Closed-form bounds for a C₂₂H₁₆ hydrocarbon with four hexagons in the Hubbard model

The molecule is C₂₂H₁₆, with the SMILES C(=Cc1ccc2ccc3ccccc3c2c1)c1ccccc1. Its 22 carbons, numbered in that order, have one π orbital each, and the 25 bonds are 1–2–…–16, 17–18–19–20–21–22, 1–17, 3–16, 6–15, 9–14 and 17–22. The Hamiltonian is H = −t Σ hᵢⱼ + U Σ nᵢ↑nᵢ↓, where hᵢⱼ = Σσ (c†ᵢσ cⱼσ + h.c.) hops along a bond. Here t = 1 and U = 2, so energies are in units of t.

We bracket E₀, the lowest energy of this finite lattice model with 22 π electrons, from the bond graph and its spectrum. Working figures are rounded, while bounds come from interval arithmetic.

Bounds are rounded outwards (lower ones down, upper ones up), and working figures to the nearest. Gaps and percentages come from the printed bounds.

The graph is bipartite, with the 11 atoms 1, 3, 5, 7, 9, 11, 13, 15, 18, 20 and 22 on one sublattice and 11 on the other, so by Lieb's theorem the ground state has spin 0. Its adjacency matrix A has no zero eigenvalues, and the eigenvalues are ±x, where y = x² solves y¹¹ − 25y¹⁰ + 266y⁹ − … − 100 = 0. So x = 2.4543, 2.1694, 2.0076, 1.6711, 1.4142, 1.2963, 1.1876, 1, 0.7731, 0.7494 and 0.4438. Dropping the repulsion gives E₀ ≥ −2Σx ≥ −30.334.

Langer and Mattis's bound splits H − 11 by spin, into two copies of Tσ + 0.5Σsᵢ(nᵢσ − ½), where Tσ is one spin's hopping and sᵢ = 2nᵢ,−σ − 1 = ±1 is conserved. With s the diagonal matrix of those signs, each is at least −½tr√(A² + 0.25 − 0.5(As + sA)). Changing sign on one sublattice reverses only the last term, so by concavity it can be dropped:
E₀ ≥ 11 − tr√(A² + 0.25) ≈ 11 − 2(2.5047 + 2.2263 + 2.0689 + 1.7443 + 1.5000 + 1.3894 + 1.2886 + 1.1180 + 0.9207 + 0.9009 + 0.6685) = −21.6606, and the certified bound is E₀ ≥ −21.661.

Counting closed walks avoids the eigenvalues. From tr A² = 50, Jensen's inequality gives E₀ ≥ 11 − 22√(25/11 + 0.25) ≥ −23.943. The graph has 25 bonds, 34 two-bond paths, 46 three-bond paths, six three-armed stars and four 6-cycles, so tr A⁴ = 2×25 + 4×34 = 186 and tr A⁶ = 2×25 + 12×34 + 6×46 + 12×6 + 12×4 = 854. The Gauss rule with these moments of y = x² has nodes at the roots of 199y² − 1186y + 1013, 1.0333 and 4.9265, with weights 14.9961 and 7.0039. It can only overestimate √(y + 0.25), whose fourth derivative is negative, so E₀ ≥ −21.924, which recovers 88% of the 2.282 that Jensen lost.

From above, the free determinant has double occupancy 1/4 on each atom, so E₀ ≤ 11 − 2Σx ≤ −19.333.

The free determinant Φ can also be mixed with Σ(nᵢ↑ − ½)(nᵢ↓ − ½)Φ. Φ's bond orders pᵢⱼ = (sign A)ᵢⱼ are 0.816 (1–2), 0.433 (1–17), 0.438 (2–3), 0.560 (3–4), 0.630 (3–16), 0.725 (4–5), 0.563 (5–6), 0.514 (6–7), 0.534 (6–15), 0.769 (7–8), 0.507 (8–9), 0.575 (9–10), 0.542 (9–14), 0.706 (10–11), 0.623 (11–12), 0.700 (12–13), 0.592 (13–14), 0.457 (14–15), 0.606 (15–16), 0.601 (17–18), 0.681 (18–19) and 0.656 (19–20) up to symmetry. Before rounding, they have Σp⁴ = 4.009 over all pairs and Σp³ = 6.010 over bonds. By Wick's theorem the new state has norm² v = (22 + 2×4.009)/16 = 1.876, and lies (30.334 + 2×6.010)/(4v) = 5.644 above Φ. This two-state mixture has about −19.334 + 2.822 − √(2.822² + 4v), and gives E₀ ≤ −20.444.

With the two-state mixture, −21.661 ≤ E₀ ≤ −20.444, a gap of 6.0% of that state's binding energy from separate atoms. Redoing the closed-form constructions at other U gives:

U | E₀ ≥ | ≤ free determinant | ≤ two-state mixture | gap to the best of these
0.25 | −28.999 | −28.958 | −28.979 | 0.069%
0.5 | −27.742 | −27.583 | −27.665 | 0.28%
1 | −25.453 | −24.833 | −25.148 | 1.2%
3 | −18.697 | −13.833 | −15.996 | 17%
4 | −16.347 | −8.333 | −11.674 | 40%